Zero-point isotope shift between ²⁷Al⁷⁸Se and ²⁷Al⁸⁰Se

The ²Σ⁺ state of ²⁷Al⁷⁸Se, not rotating and with electron spin ignored, is modelled in cm⁻¹ on the whole line by

H = −2.153309 d²/dx² + V, V = 24710y² + 100y³ − 900y⁴ − 400y⁵, y = 1 − e⁻ˣ < 1.

Here x = 1.6(r − 2.177) for a bond length r in Å, and the reduced mass 20.04149 u gives the kinetic coefficient K = 2.153309. V was fitted to B3LYP/def2-TZVPP energies from 1.96 to 2.51 Å (rms error 0.6 cm⁻¹ about its unrounded minimum) and made to keep a single well outside that range; the rounded numbers define H.

For ²⁷Al⁸⁰Se (reduced mass 20.17128 u) V is the same and K = 2.139454. With E(K) the lowest eigenvalue, bound Δ = E(2.153309) − E(2.139454), and the rms spread of r in ²⁷Al⁷⁸Se. All claims are about this model, not about experiment.

Bounds, including derived ones and any figure marked "at least", are rounded outwards (lower ones down, upper ones up). Percentages of Δ come from the printed bounds, and ⟨V⟩ is the printed upper bound less the kinetic energy.

Sturm's theorem gives V ≥ 23510y², a Morse curve, so at each K used below

E(K) ≥ √(23510K) − K/4.

This is 224.46 for ²⁷Al⁷⁸Se and 223.73 for ²⁷Al⁸⁰Se. The state exp(−px − be⁻ˣ) has kinetic energy Kp/2. For ²⁷Al⁷⁸Se, p = 106.5 and b = 107 give 114.663704 and ⟨V⟩ ≈ 115.410904, so E ≤ 230.074608, with energy variance 0.06631. For ²⁷Al⁸⁰Se, p = 106.9 and b = 107.4 give 114.353816 and ⟨V⟩ ≈ 114.981276, so E ≤ 229.335092, with energy variance 0.02732. From V ≥ 23500y², the next levels are at least 670 and 667.8. Temple's inequality subtracts 0.06631/439.93 and 0.02732/438.46, leaving the lower bounds 230.074456 and 229.335028.

Subtracting gives −5 ≤ Δ ≤ 7 with the Morse bound, which does not even fix the sign. But H is linear in K, so E(K) is concave, and the slope Δ/0.013855 lies between those of chords reaching a distance h further out on either side, to fictitious masses. Errors in E are then multiplied by 0.013855/h, while curvature costs more as h grows. With h = 1, the Morse formula gives E(3.153309) ≥ 271.48 and E(1.139454) ≥ 163.38, so

(271.48 − 230.074608)/1 ≤ Δ/0.013855 ≤ (229.335092 − 163.38)/1, or 0.57 ≤ Δ ≤ 0.92.

The table repeats this with three grades of bound on E, each also calculated at the fictitious masses. The last multiplies the trial state by a sextic in y (6 ms per mass), which gives [230.0745264, 230.0745265] and [229.3350584, 229.3350585] for the two real ones.

Δ from | Morse | Temple | Temple, 7 functions
subtraction | [−5, 7] | [0.73936, 0.73958] | [0.7394679, 0.7394681]
h = 1 | [0.57, 0.92] | [0.66, 0.86] | [0.66, 0.86]
h = 0.3 | [0.43, 1.01] | [0.714, 0.769] | [0.714, 0.769]
h = 0.09 | [−0.2, 1.6] | [0.730, 0.749] | [0.730, 0.749]
h = 0.02 | [−3.2, 4.7] | [0.7364, 0.7426] | [0.7365, 0.7425]
h = 0.004 | [−19, 21] | [0.7374, 0.7413] | [0.7379, 0.7411]

With the Morse bound, chords at h = 1 narrow the width from 1620% of Δ to 47%. With Temple's, subtraction (0.030% of Δ) beats the best chords (0.53%, at h = 0.004). With 7 functions, subtraction (2.7×10⁻⁵% of Δ) beats the best chords (0.43%, at h = 0.004). The table's best ends give 0.7394679 ≤ Δ ≤ 0.7394681 cm⁻¹. The harmonic rule √24710·(√2.153309 − √2.139454) = 0.743293 is too high by at least 0.0038; less the Morse term 0.013855/4 it is 0.739829, too high by at least 0.00036.

The slope dE/dK is ⟨−d²/dx²⟩. Chords to K = 2.153309 ± 0.002, with 11 functions, put it between 53.273 and 53.298, so Heisenberg's inequality gives Var x ≥ 1/(4·53.298). In the other direction, the sum rule Σₙ(Eₙ − E₀)|x₀ₙ|² = 2.153309 gives Var x ≤ 2.153309/(E₁ − E₀). From V ≥ 23500y², E₂ ≥ 1111, and Lehmann's method with 10 functions proves E₁ − E₀ ≥ 456.821. Dividing by the scale 1.6 Å⁻¹, the rms spread of r in ²⁷Al⁷⁸Se lies in [4.280, 4.292] pm. A grid solution has 4.286 pm, with 0.47% of the sum rule beyond n = 1 (both uncertified). The harmonic value 4.2700 pm is too low by at least 0.010 pm.

Gaps and ratios use the printed bounds unless stated. Intermediate decimals and uncertified values are each rounded from full precision.